Testing the harmonic approximation for a Morse-like well

(a) A particle on the line has H = −d²/dx² + V with V = (1/4)e^(−4x) − e^(−3x) (ħ²/2m = 1). E₀ is its lowest energy. Let C be the estimate of E₀ from the harmonic approximation at the minimum of V. Prove or refute the claim E₀ ≥ C.
(b) As in (a), with V = (1/4)e^(−4x) − 2e^(−3x).

Bounds are rounded outwards (lower ones down, upper ones up), and in the proof C is rounded towards E₀. Gaps and percentages come from the rounded numbers as printed.

(a) Put y = e^(−x) > 0, so that y′ = −y and V = y⁴/4 − y³.

V has its least value −27/4 at y = 3, where its second derivative in x is 81. So C = −27/4 + √(81/2) = 9√2/2 − 27/4 > −0.39.

Take ψ = φ = y⁴ e^(−2y), so that ψ′/φ = 2y − 4. Averaging over the normalized φ², ⟨yⁿ⁺¹⟩/⟨yⁿ⟩ = (n + 8)/4, so ⟨y⟩ = 2, ⟨y²⟩ = 9/2, ⟨y³⟩ = 45/4 and ⟨y⁴⟩ = 495/16. Then
  kinetic = ⟨4y² − 16y + 16⟩ = 18 − 32 + 16 = 2
  potential = ⟨y⁴/4 − y³⟩ = 495/64 − 45/4 = −225/64
and E₀ ≤ 2 − 225/64 = −97/64 < −1.51. That is less than C, so the claim is false.

A valid lower bound. For real W(x), integrating ‖ψ′ + Wψ‖² by parts gives H = A†A + U, with A = d/dx + W and U = V + W′ − W². As A†A ≥ 0, E₀ ≥ inf U, and a number lies under U if the difference can be written with no negative term. With W = ky² + by + a, U = (1/4 − k²)y⁴ − (2bk + 1)y³ − (2ak + b² + 2k)y² − (2ab + b)y − a², and inf U is largest near a = 0.931, b = 0.678 and k = −0.460. For W = −23y²/50 + 17y/25 + 93/100,
  W′ = 23y²/25 − 17y/25 and W² = 529y⁴/2500 − 391y³/625 − 983y²/2500 + 1581y/1250 + 8649/10000
  U = 24y⁴/625 − 234y³/625 + 3283y²/2500 − 2431y/1250 − 8649/10000
  U + 19/10 = (24/625)(y² − 39y/8 + 31/6)² + (19/5000)(y − 26/19)² + 1663/570000 ≥ 0
so E₀ ≥ −19/10 = −1.9.

So −1.90 ≤ E₀ ≤ −1.51, a gap of 21% of the binding energy. Numerically (uncertified) E₀ ≈ −1.849. On the same scale the lower bound misses it by 2.8%, and the upper by 18%. C ≈ −0.386 lies above the numerical E₀ by 79% of that scale.

(b) Put y = e^(−x) > 0, so that y′ = −y and V = y⁴/4 − 2y³.

V has its least value −108 at y = 6, where its second derivative in x is 1296. So C = −108 + √648 = 18√2 − 108 > −82.55.

Take ψ = φ = y^(45/2) e^(−4y), so that ψ′/φ = 4y − 45/2. Averaging over the normalized φ², ⟨yⁿ⁺¹⟩/⟨yⁿ⟩ = (n + 45)/8, so ⟨y⟩ = 45/8, ⟨y²⟩ = 1035/32, ⟨y³⟩ = 48645/256 and ⟨y⁴⟩ = 145935/128. Then
  kinetic = ⟨16y² − 180y + 2025/4⟩ = 1035/2 − 2025/2 + 2025/4 = 45/4
  potential = ⟨y⁴/4 − 2y³⟩ = 145935/512 − 48645/128 = −48645/512
and E₀ ≤ 45/4 − 48645/512 = −42885/512 < −83.75. That is less than C, so the claim is false.

A valid lower bound. With W = by² + a, U = (1/4 − b²)y⁴ − 2y³ − (2ab + 2b)y² − a², and inf U is largest near a = 9.39 and b = −0.289. For W = 28/3 − 7y²/24,
  W′ = 7y²/12 and W² = 49y⁴/576 − 49y²/9 + 784/9
  U = 95y⁴/576 − 2y³ + 217y²/36 − 784/9
  U + 1415/16 = 95y⁴/576 − 2y³ + 217y²/36 + 191/144 = y(y − 61/10)²(95y/576 + 7/576) + (449/11520)(y − 35/6)² + 217y/86400 + 11/82944 ≥ 0
so E₀ ≥ −1415/16 > −88.44.

So −88.44 ≤ E₀ ≤ −83.75, a gap of 20% of the zero-point energy (24.0). Numerically (uncertified) E₀ ≈ −83.982. On the same scale the lower bound misses it by 19%, and the upper by 0.97%. C ≈ −82.544 lies above the numerical E₀ by 6.0% of that scale.